3-state Potts chain, with J₁, J₂ and J₄

Each site of an infinite chain has a colour s, which is a, b or c. The energy is the sum over i of w = J₁δ(sᵢ₋₁, sᵢ) + J₂δ(sᵢ₋₂, sᵢ) + J₄δ(sᵢ₋₄, sᵢ). Bound the least energy per site, E₀, over all sequences, for (J₁, J₂, J₄) = (8, −5, 5), (3, 1, −1) and (−3, −1, 1).

The colours are equivalent, so after each step they are renamed in order of first appearance in the state. A sequence is a walk v → v′ on 14 states, the last four symbols, and w(x) is the cost of appending x. For any function u, u(v′) − u(v) telescopes, so E₀ ≥ min [w + u(v′) − u(v)] over all steps. Any cycle's mean cost is an upper bound, and the best u reaches the minimum mean cycle.

For (8, −5, 5), no step is cheaper than appending b to aaba, so E₀ ≥ −5. Let fₖ(v) = min [w + fₖ₋₁(v′)], with f₀ = 0, be the least cost of k steps from v.

v | w(a) | w(b) | w(c) | f₁ | f₂ | f₃ | f₄
aaaa | 8 | 0 | 0 | 0 | 0 | −5 | −10
aaab | 0 | 8 | 0 | 0 | −5 | −10 | −10
aaba | 13 | −5 | 0 | −5 | −5 | −5 | −10
aabb | 5 | 3 | 0 | 0 | −5 | −10 | −10
aabc | 5 | −5 | 8 | −5 | −10 | −10 | −10
abaa | 8 | 0 | 0 | 0 | −5 | −10 | −10
abab | 0 | 8 | 0 | 0 | 0 | −5 | −10
abac | 0 | 0 | 8 | 0 | −5 | −10 | −10
abba | 13 | −5 | 0 | −5 | −10 | −10 | −10
abbb | 5 | 3 | 0 | 0 | 0 | −5 | −10
abbc | 5 | −5 | 8 | −5 | −10 | −10 | −10
abca | 13 | 0 | −5 | −5 | −10 | −10 | −10
abcb | 5 | 8 | −5 | −5 | −5 | −5 | −10
abcc | 5 | 0 | 3 | 0 | −5 | −10 | −10

Cutting the walk into free pieces of k steps gives E₀ ≥ min fₖ/k = −5, −5, −10/3, −5/2. Karp's algorithm finds the cycle (ababcacabcbc), which gives E₀ ≤ −5/2, leaving gaps of 22%, 22%, 7.2%, 0. Gaps are relative to the full range of the energy per site, from the minimum to the maximum mean cycle, 23/2. Take u = min [fₖ + (5/2)k] over k = 0 to 4. Then no excess Δ = w + u(v′) − u(v) + 5/2 is negative:

v | u | Δ(a) | Δ(b) | Δ(c)
aaaa | 0 | 21/2 | 0 | 0
aaab | −5/2 | 5/2 | 21/2 | 0
aaba | −5/2 | 31/2 | 0 | 5/2
aabb | −5/2 | 5 | 8 | 0
aabc | −5 | 15/2 | 0 | 13
abaa | −5/2 | 13 | 0 | 0
abab | 0 | 5/2 | 8 | 0
abac | −5/2 | 5/2 | 0 | 21/2
abba | −5 | 18 | 0 | 5/2
abbb | 0 | 5 | 11/2 | 0
abbc | −5 | 15/2 | 0 | 13
abca | −5 | 18 | 5/2 | 0
abcb | −5/2 | 15/2 | 21/2 | 0
abcc | −5/2 | 5 | 0 | 8

Δ vanishes along abac → abca → abcb → abab → abac, which repeats (ababcacabcbc), so E₀ = J₂/2 = −5/2. No other cycle ties. Now vary J₂ alone. As E₀ is concave, certificates at the crossings and limits (not shown) prove the whole table.

a ground state | E₀ | range
(ab) | 5 + J₂ | J₂ ≤ −10
(ababcacabcbc) | J₂/2 | −10 ≤ J₂ ≤ 0
(abc) | 0 | J₂ ≥ 0

For (3, 1, −1), no step is cheaper than appending a to aabb, so E₀ ≥ −1.

v | w(a) | w(b) | w(c) | f₁ | f₂ | f₃ | f₄
aaaa | 3 | 0 | 0 | 0 | 0 | −1 | −1
aaab | 0 | 3 | 0 | 0 | −1 | −1 | −1
aaba | 2 | 1 | 0 | 0 | 0 | −1 | −1
aabb | −1 | 4 | 0 | −1 | −1 | −2 | −2
aabc | −1 | 1 | 3 | −1 | −1 | −1 | −1
abaa | 3 | 0 | 0 | 0 | −1 | −2 | −2
abab | 0 | 3 | 0 | 0 | 0 | −1 | −1
abac | 0 | 0 | 3 | 0 | −1 | −1 | −2
abba | 2 | 1 | 0 | 0 | −1 | −1 | −1
abbb | −1 | 4 | 0 | −1 | −1 | −2 | −2
abbc | −1 | 1 | 3 | −1 | −2 | −2 | −2
abca | 2 | 0 | 1 | 0 | 0 | 0 | −1
abcb | −1 | 3 | 1 | −1 | −1 | −2 | −2
abcc | −1 | 0 | 4 | −1 | −2 | −3 | −3

So E₀ ≥ min fₖ/k = −1, −1, −1, −3/4. Karp's algorithm finds the cycle (abac), which gives E₀ ≤ −1/2, leaving gaps of 14%, 14%, 14%, 7.1%. Gaps are relative to the full range, 7/2. Take u = min [fₖ + (1/2)k] over k = 0 to 4. Then no excess Δ = w + u(v′) − u(v) + 1/2 is negative:

v | u | Δ(a) | Δ(b) | Δ(c)
aaaa | 0 | 7/2 | 1/2 | 1/2
aaab | 0 | 1/2 | 3 | 0
aaba | 0 | 2 | 3/2 | 1/2
aabb | −1/2 | 0 | 9/2 | 0
aabc | −1/2 | 0 | 3/2 | 5/2
abaa | −1/2 | 7/2 | 1 | 0
abab | 0 | 1/2 | 3 | 1/2
abac | 0 | 0 | 1/2 | 2
abba | 0 | 2 | 3/2 | 0
abbb | −1/2 | 0 | 5 | 1
abbc | −1 | 0 | 5/2 | 4
abca | 0 | 1 | 1/2 | 1
abcb | −1/2 | 0 | 7/2 | 2
abcc | −3/2 | 0 | 2 | 11/2

Δ vanishes along abcb → abac → abcb, which repeats (abac), so E₀ = (J₂ + 2J₄)/2 = −1/2. No other cycle ties. Now vary J₂ alone.

a ground state | E₀ | range
(ab) | J₂ − 1 | J₂ ≤ 0
(abac) | (J₂ − 2)/2 | 0 ≤ J₂ ≤ 3/2
(aabc) | −1/4 | J₂ ≥ 3/2

For (−3, −1, 1), no step is cheaper than appending b to aabb, so E₀ ≥ −3 − 1 = −4.

v | w(a) | w(b) | w(c) | f₁ | f₂ | f₃ | f₄
aaaa | −3 | 0 | 0 | −3 | −6 | −9 | −12
aaab | 0 | −3 | 0 | −3 | −7 | −11 | −14
aaba | −2 | −1 | 0 | −2 | −5 | −9 | −12
aabb | 1 | −4 | 0 | −4 | −8 | −11 | −14
aabc | 1 | −1 | −3 | −3 | −7 | −11 | −14
abaa | −3 | 0 | 0 | −3 | −7 | −10 | −13
abab | 0 | −3 | 0 | −3 | −6 | −10 | −13
abac | 0 | 0 | −3 | −3 | −7 | −11 | −14
abba | −2 | −1 | 0 | −2 | −6 | −10 | −13
abbb | 1 | −4 | 0 | −4 | −7 | −10 | −13
abbc | 1 | −1 | −3 | −3 | −7 | −11 | −14
abca | −2 | 0 | −1 | −2 | −6 | −10 | −13
abcb | 1 | −3 | −1 | −3 | −6 | −10 | −13
abcc | 1 | 0 | −4 | −4 | −8 | −11 | −14

So E₀ ≥ min fₖ/k = −4, −4, −11/3, −7/2. Karp's algorithm finds the cycle (a), which gives E₀ ≤ −3, leaving gaps of 29%, 29%, 19%, 14%. Gaps are relative to the full range, 7/2. Take u = min [fₖ + 3k] over k = 0 to 4. Then no excess Δ = w + u(v′) − u(v) + 3 is negative:

v | u | Δ(a) | Δ(b) | Δ(c)
aaaa | 0 | 0 | 1 | 1
aaab | −2 | 5 | 0 | 3
aaba | 0 | 0 | 1 | 1
aabb | −2 | 5 | 0 | 3
aabc | −2 | 5 | 3 | 0
abaa | −1 | 0 | 3 | 2
abab | −1 | 3 | 0 | 2
abac | −2 | 4 | 4 | 0
abba | −1 | 0 | 3 | 2
abbb | −1 | 3 | 0 | 2
abbc | −2 | 4 | 4 | 0
abca | −1 | 0 | 3 | 2
abcb | −1 | 3 | 0 | 2
abcc | −2 | 4 | 4 | 0

Δ vanishes along aaaa → aaaa, which repeats (a), so E₀ = J₁ + J₂ + J₄ = −3. No other cycle ties. Now vary J₂ alone.

a ground state | E₀ | range
(a) | J₂ − 2 | J₂ ≤ −1/2
(aaaabbbb) | (2J₂ − 9)/4 | −1/2 ≤ J₂ ≤ 3/2
(aabbcc) | −3/2 | J₂ ≥ 3/2